Heat-bath dynamics of sequences of 5 letters with forbidden neighbours

Each site of an infinite chain holds one of a, b, c, d, e. There may be no string ae, bb, bd, cc, cd, db, dc, dd or ea. All allowed configurations have equal weight. At rate 1 each site is redrawn given all the others. Bound the generator's gap Δ in equilibrium.

All bounds are rounded outwards (lower ones down, upper ones up). The percentage width comes from the printed bounds, as does the percentage after “at least”, which is rounded down.

Minus the generator is H = Σhᵢ, with projectors hᵢ = 1 − (conditional average over site i). In each context, with a dot for that site, the odds of a:b:c:d:e are
1:1:1:1:0 in a·a
1:0:1:0:0 in a·b b·a
1:1:0:0:0 in a·c c·a
0:1:1:1:0 in a·e e·a
1:0:1:0:1 in b·b
1:0:0:0:1 in b·c b·d c·b c·d d·b d·c d·d
0:0:1:0:1 in b·e e·b
1:1:0:0:1 in c·c
0:1:0:0:1 in c·e e·c
0:1:1:1:1 in e·e
Elsewhere its value is forced.
The moves connect all fillings of 3 or more sites, so only constants are invariant.

Path coupling gives Δ ≥ κ if a one-site difference between two copies always heals faster, by κ, than it spreads. The same update rule extends to forbidden configurations, so the copies may pass through those. The difference heals at rate 1, and spreads at the total variation by which it shifts a neighbour's law. When the site beyond is a, b, c, d, e, that is:
difference | either side | worst total
a/b | 1/2, 1/3, 1/2, 1/2, 2/3 | 4/3
a/c | 1/2, 1/2, 1/3, 1/2, 2/3 | 4/3
a/d | 3/4, 1/2, 1/2, 1/2, 1 | 2
a/e | 1/4, 1/2, 1/2, 1, 1/4 | 2
b/c | 1/2, 1/3, 1/3, 0, 1/2 | 1
b/d | 1/2, 1/3, 0, 0, 1/2 | 1
b/e | 2/3, 1/3, 1/2, 1/2, 1/2 | 4/3
c/d | 1/2, 0, 1/3, 0, 1/2 | 1
c/e | 2/3, 1/2, 1/3, 1/2, 1/2 | 4/3
d/e | 1, 1/2, 1/2, 1/2, 3/4 | 2
So κ = 1 − 2 = −1, which fails.

H² is H plus anticommutators, and only nearby ones can be negative. They obey {hᵢ,hⱼ} ≥ −c(hᵢ + hⱼ), with c the largest canonical correlation below 1 between the two sites, given the rest. The leading cases, one for each nonzero value:
context | joint weights | c²
a··a | [[1,1,1,1,0], [1,0,1,0,0], [1,1,0,0,0], [1,0,0,0,0], [0,0,0,0,0]] | (16x − 1)(4x − 1)² = 0, x = 1/4
a··b | [[1,0,1,0,0], [1,0,1,0,1], [1,0,0,0,1], [1,0,0,0,1], [0,0,0,0,0]] | 144x² − 46x + 1 = 0, x = (23 + √385)/144
a··d | [[1,0,0,0,0], [1,0,0,0,1], [1,0,0,0,1], [1,0,0,0,1], [0,0,0,0,0]] | 1/8
a··e | [[0,1,1,1,0], [0,0,1,0,1], [0,1,0,0,1], [0,0,0,0,1], [0,0,0,0,0]] | (4x − 1)(36x² − 21x + 1) = 0, x = (7 + √33)/24
b··d | [[1,0,0,0,0], [0,0,0,0,0], [1,0,0,0,1], [0,0,0,0,0], [0,0,0,0,1]] | 1/2
So c ≤ 0.729: H² ≥ (1 − 2c)H has coefficient −0.458 and fails.

The transfer matrix on a, b, c, d, e is [[1,1,1,1,0], [1,0,1,0,1], [1,1,0,0,1], [1,0,0,0,1], [0,1,1,1,1]]. From (x + 1)(x − 1)(x³ − 2x² − 5x + 2) = 0 its top eigenvalue is 3.323, with eigenvector (1, 0.8608, 0.8608, 0.6018, 1). Unrounded, these give P(aa) = 0.0783, P(ab) = 0.0674, P(ac) = 0.0674, P(ad) = 0.0471, P(ba) = 0.0674, P(bc) = 0.0580, P(be) = 0.0674, P(ca) = 0.0674, P(cb) = 0.0580, P(ce) = 0.0674, P(da) = 0.0471, P(de) = 0.0471, P(eb) = 0.0674, P(ec) = 0.0674, P(ed) = 0.0471, P(ee) = 0.0783, which add up to 1 before rounding.

Upper bounds. A test function Σₓe^(ikx)uₓ gives Δ ≤ f/S, its Dirichlet form over its variance, per site. Below, [w] is 1 where the string w occurs and 0 elsewhere. For u = [a] − [d] at k = π, f sums probability × rate × |change|² over one direction of each move that contributes: a(b→a)a 0.02355 × 1/4 × 1; a(b→a)c 0.02027 × 1/2 × 1; a(c→a)a 0.02355 × 1/4 × 1; a(c→a)b 0.02027 × 1/2 × 1; a(d→a)a 0.02355 × 1/4 × 4; a(d→b)a 0.02355 × 1/4 × 1; a(d→b)e 0.02355 × 1/3 × 1; a(d→c)a 0.02355 × 1/4 × 1; a(d→c)e 0.02355 × 1/3 × 1; b(c→a)a 0.02027 × 1/2 × 1; b(c→a)b 0.01745 × 1/3 × 1; b(e→a)b 0.01745 × 1/3 × 1; b(e→a)c 0.01745 × 1/2 × 1; b(e→a)d 0.01220 × 1/2 × 1; c(b→a)a 0.02027 × 1/2 × 1; c(b→a)c 0.01745 × 1/3 × 1; c(e→a)b 0.01745 × 1/2 × 1; c(e→a)c 0.01745 × 1/3 × 1; c(e→a)d 0.01220 × 1/2 × 1; d(e→a)b 0.01220 × 1/2 × 1; d(e→a)c 0.01220 × 1/2 × 1; d(e→a)d 0.008530 × 1/2 × 1; e(d→b)a 0.02355 × 1/3 × 1; e(d→b)e 0.02355 × 1/4 × 1; e(d→c)a 0.02355 × 1/3 × 1; e(d→c)e 0.02355 × 1/4 × 1; e(e→d)e 0.02355 × 1/4 × 1. S is the Fourier sum of the covariances at all distances, and both come from unrounded values. The best few distinct bounds from each length of string, with k the best multiple of π/2 or π/3 for each u:
u | mean | covariance at distance 0, 1, … | k | S | f | Δ ≤
[a] − [b] | 0.0674 | 0.448, −0.0610, 0.0609 | π | 0.7754 | 0.3105 | 0.401
[a] − [d] | 0.166 | 0.327, −0.0435, 0.0554 | π | 0.6077 | 0.2061 | 0.340
[a] − [e] | 0 | 0.520, 0.157, 0.0471 | 0 | 0.9681 | 0.3707 | 0.383
[b] − [c] | 0 | 0.386, −0.116, 0.0349 | π | 0.717 | 0.293 | 0.409
[aa] | 0.0783 | 0.0721, 0.0174, 0.000960 | 0 | 0.11375 | 0.11121 | 0.978
[ad] | 0.0471 | 0.0449, −0.00222, 0.00205 | π | 0.0572 | 0.0498 | 0.871
Optimizing u on 2, 3, 4 sites (11, 38, 124 parameters, 0.07 s) gives Δ ≤ 0.173, 0.1606, 0.1599 at k = π.

Lower bounds. Let εₘ be the least nonzero level of m consecutive terms with the worst fixed boundary. Terms more than 1 apart commute, so their products are ≥ 0, and ‖h‖ ≤ 1. Squaring the block and adding its translates, as Knabe did, then gives Δ ≥ (mεₘ − 1)/(m − 1), which no length below makes positive. A semidefinite program also finds a γ for which H² − γH splits into positive m-term pieces and positive distant products, so Δ ≥ γ.
m | largest matrix | εₘ ≥ | that boundary | unknowns in the program | γ | seconds
2 | 9 | 0.2712 | a…e | 39 | fails (≈ −0.26) | 0.05
3 | 34 | 0.2081 | a…d | 596 | 0.125 | 0.4
4 | 103 | 0.1830 | d…d | 7177 | 0.1569 | 63

So 0.1569 ≤ Δ ≤ 0.1599, a width of 1.9% of the upper bound. The level ε₄ exceeds Δ by at least 14%.